Counting the levels of a power-law potential

In the continuum in three dimensions, H = −∇² + V(r) (ħ = 1, mass ½), with V(r) = r^(3/4). For E = 6, 5 and 4, limit the number N(ℓ) of levels below E with angular momentum ℓ, and the total Σ(2ℓ + 1)N(ℓ).

Limits and their constants are rounded outwards to the digits shown (lower ones down, upper ones up), before being turned into whole counts. The tables' limits and the percentages come from the printed numbers.

In t = ln r, N(ℓ) counts the levels of −d²/dt² − q below −λ², where λ = ℓ + ½ and q = r²(E − V). At E = 6, q = 6r² − r^(11/4), which peaks at r ≈ 7.1 and vanishes at 10.9. As q ≤ 83.21 ≤ 9.5², only ℓ ≤ 8 can count (Hardy). Each nodal interval needs its own share of ∫q₊^p dt, where q₊ = max(q, 0) (Bargmann for p = 1, otherwise Glaser–Martin–Grosse–Thirring):
∫q₊ dt ≈ 97.257, times 1/2, gives N ≤ 48.63/λ
∫q₊² dt ≈ 5476.2, times 3/16, gives N ≤ 1027/λ³
∫q₊⁴ dt ≈ 2.6206×10⁷, times 945/8192, gives N ≤ 3024000/λ⁷
∫√q₊ dt ≈ 16.340, times 2/π, gives N ≤ 10.41, as V is monotonic (Calogero–Cohn)
Solvable wells in t, with y ∝ r^b, give both limits. Morse's c + A(2y − y²) has ⌈(√A − √(λ² − c))/|b| − ½⌉ levels. Pöschl and Teller's c + Ay/(1 + y)² has ⌈(√(A + b²/4) − 2√(λ² − c))/b − ½⌉ levels. A negative count means none. Interval arithmetic proves:
(a) Aimed at ℓ = 6, y = (r/7.1)^(3/2) allows q ≥ −26.85 + 110(2y − y²), so N ≥ ⌈6.492 − 2√(λ² + 26.85)/3⌉.
(b) Aimed at ℓ = 0, y = (r/7.1)² allows q ≥ 83(2y − y²), so N ≥ ⌈4.055 − λ/2⌉.
(c) Aimed at ℓ = 6, y = (r/6.6)⁴ allows q ≤ 25.15 + 252y/(1 + y)², so N ≤ ⌈3.500 − √(λ² − 25.15)/2⌉ for λ² > 25.15.
(d) Aimed at ℓ = 0, y = (r/6.7)^(5/4) allows q ≤ 85(2y − y²), so N ≤ ⌈6.876 − 4λ/5⌉.
The table has the three integral limits that depend on λ, which are to be rounded down, and the lettered ones, which are to be rounded up. Then come the range that all the limits prove, Calogero and Cohn's included, and the true N from a validated node count.
ℓ | p=1 | p=2 | p=4 | (a) | (b) | (c) | (d) | proved | N
0 | 97.3 | 8220 | 388000000 | 3.02 | 3.80 | none | 6.48 | 4–7 | 5
1 | 32.5 | 305 | 177000 | 2.89 | 3.30 | none | 5.68 | 4–6 | 4
2 | 19.5 | 65.8 | 4960 | 2.65 | 2.80 | none | 4.88 | 3–5 | 4
3 | 13.9 | 23.96 | 471 | 2.32 | 2.30 | none | 4.08 | 3–5 | 3
4 | 10.9 | 11.3 | 80.93 | 1.91 | 1.80 | none | 3.28 | 2–4 | 3
5 | 8.85 | 6.18 | 19.9 | 1.45 | 1.30 | 2.38 | 2.48 | 2–3 | 2
6 | 7.49 | 3.74 | 6.17 | 0.95 | 0.80 | 1.44 | 1.68 | 1–2 | 2
7 | 6.49 | 2.44 | 2.27 | 0.41 | 0.30 | 0.72 | 0.88 | 1 | 1
8 | 5.73 | 1.68 | 0.95 | −0.15 | −0.20 | 0.07 | 0.08 | 0 | 0
The total, 148, is bracketed by 4 + 12 + 15 + 21 + 18 + 22 + 13 + 15 = 120 and 7 + 18 + 25 + 35 + 36 + 33 + 26 + 15 = 195. For ℓ ≤ 8, Bargmann alone allows 823, and all the integrals 385. Numerically, as λ rises from ½, N drops at λ ≈ 1.34, 3.15, 4.90, 6.61 and 8.29. These have Σλ ≈ 24.29 and Σλ³ ≈ 1010, which are 50% and 98% of their Lieb–Thirring limits, 48.63 and 1027.

At E = 5, q = 5r² − r^(11/4), which peaks at r ≈ 5.6 and vanishes at 8.55. As q ≤ 42.64 ≤ 7.5², only ℓ ≤ 6 can count. The integrals are about 49.841, 1438.2, 1807500 and 11.698, so N ≤ 24.93/λ, 269.7/λ³, 208600/λ⁷ and 7.45.
(a) Aimed at ℓ = 4, y = (r/5.6)^(3/2) allows q ≥ −13.37 + 56(2y − y²), so N ≥ ⌈4.488 − 2√(λ² + 13.37)/3⌉.
(b) Aimed at ℓ = 0, y = (r/5.6)² allows q ≥ 42(2y − y²), so N ≥ ⌈2.740 − λ/2⌉.
(c) Aimed at ℓ = 4, y = (r/5.2)⁴ allows q ≤ 13.08 + 128y/(1 + y)², so N ≤ ⌈2.373 − √(λ² − 13.08)/2⌉ for λ² > 13.08.
(d) Aimed at ℓ = 0, y = (r/5.6)^(5/4) allows q ≤ 43(2y − y²), so N ≤ ⌈4.746 − 4λ/5⌉.
ℓ | p=1 | p=2 | p=4 | (a) | (b) | (c) | (d) | proved | N
0 | 49.9 | 2160 | 26800000 | 2.02 | 2.49 | none | 4.35 | 3–5 | 3
1 | 16.7 | 79.92 | 12300 | 1.85 | 1.99 | none | 3.55 | 2–4 | 3
2 | 9.98 | 17.3 | 342 | 1.53 | 1.49 | none | 2.75 | 2–3 | 2
3 | 7.13 | 6.30 | 32.5 | 1.11 | 0.99 | none | 1.95 | 2 | 2
4 | 5.54 | 2.96 | 5.59 | 0.62 | 0.49 | 1.04 | 1.15 | 1–2 | 1
5 | 4.54 | 1.63 | 1.38 | 0.08 | −0.01 | 0.31 | 0.35 | 1 | 1
6 | 3.84 | 0.99 | 0.43 | −0.49 | −0.51 | −0.32 | −0.45 | 0 | 0
The total, 56, is bracketed by 3 + 6 + 10 + 14 + 9 + 11 = 53 and 5 + 12 + 15 + 14 + 18 + 11 = 75.

At E = 4, q = 4r² − r^(11/4), which peaks at r ≈ 4.2 and vanishes at 6.35. As q ≤ 18.82 ≤ 4.5², only ℓ ≤ 3 can count. The integrals are about 21.991, 279.99, 68506 and 7.7702, so N ≤ 10.996/λ, 52.50/λ³, 7903/λ⁷ and 4.95.
(a) Aimed at ℓ = 2, y = (r/3.9)^(3/2) allows q ≥ −2.75 + 20(2y − y²), so N ≥ ⌈2.481 − 2√(λ² + 2.75)/3⌉.
(b) Aimed at ℓ = 0, y = (r/4.3)² allows q ≥ 18(2y − y²), so N ≥ ⌈1.621 − λ/2⌉.
(c) Aimed at ℓ = 2, y = (r/3.7)⁴ allows q ≤ 4.51 + 68y/(1 + y)², so N ≤ ⌈1.622 − √(λ² − 4.51)/2⌉ for λ² > 4.51.
(d) Aimed at ℓ = 0, y = (r/4.2)^(5/4) allows q ≤ 19(2y − y²), so N ≤ ⌈2.988 − 4λ/5⌉.
ℓ | p=1 | p=2 | p=4 | (a) | (b) | (c) | (d) | proved | N
0 | 21.992 | 420 | 1020000 | 1.32 | 1.37 | none | 2.59 | 2–3 | 2
1 | 7.34 | 15.6 | 463 | 0.99 | 0.87 | none | 1.79 | 1–2 | 2
2 | 4.40 | 3.36 | 12.95 | 0.48 | 0.37 | 0.97 | 0.99 | 1 | 1
3 | 3.15 | 1.23 | 1.23 | −0.11 | −0.13 | 0.24 | 0.19 | 0–1 | 1
The total, 20, is bracketed by 2 + 3 + 5 = 10 and 3 + 6 + 5 + 7 = 21.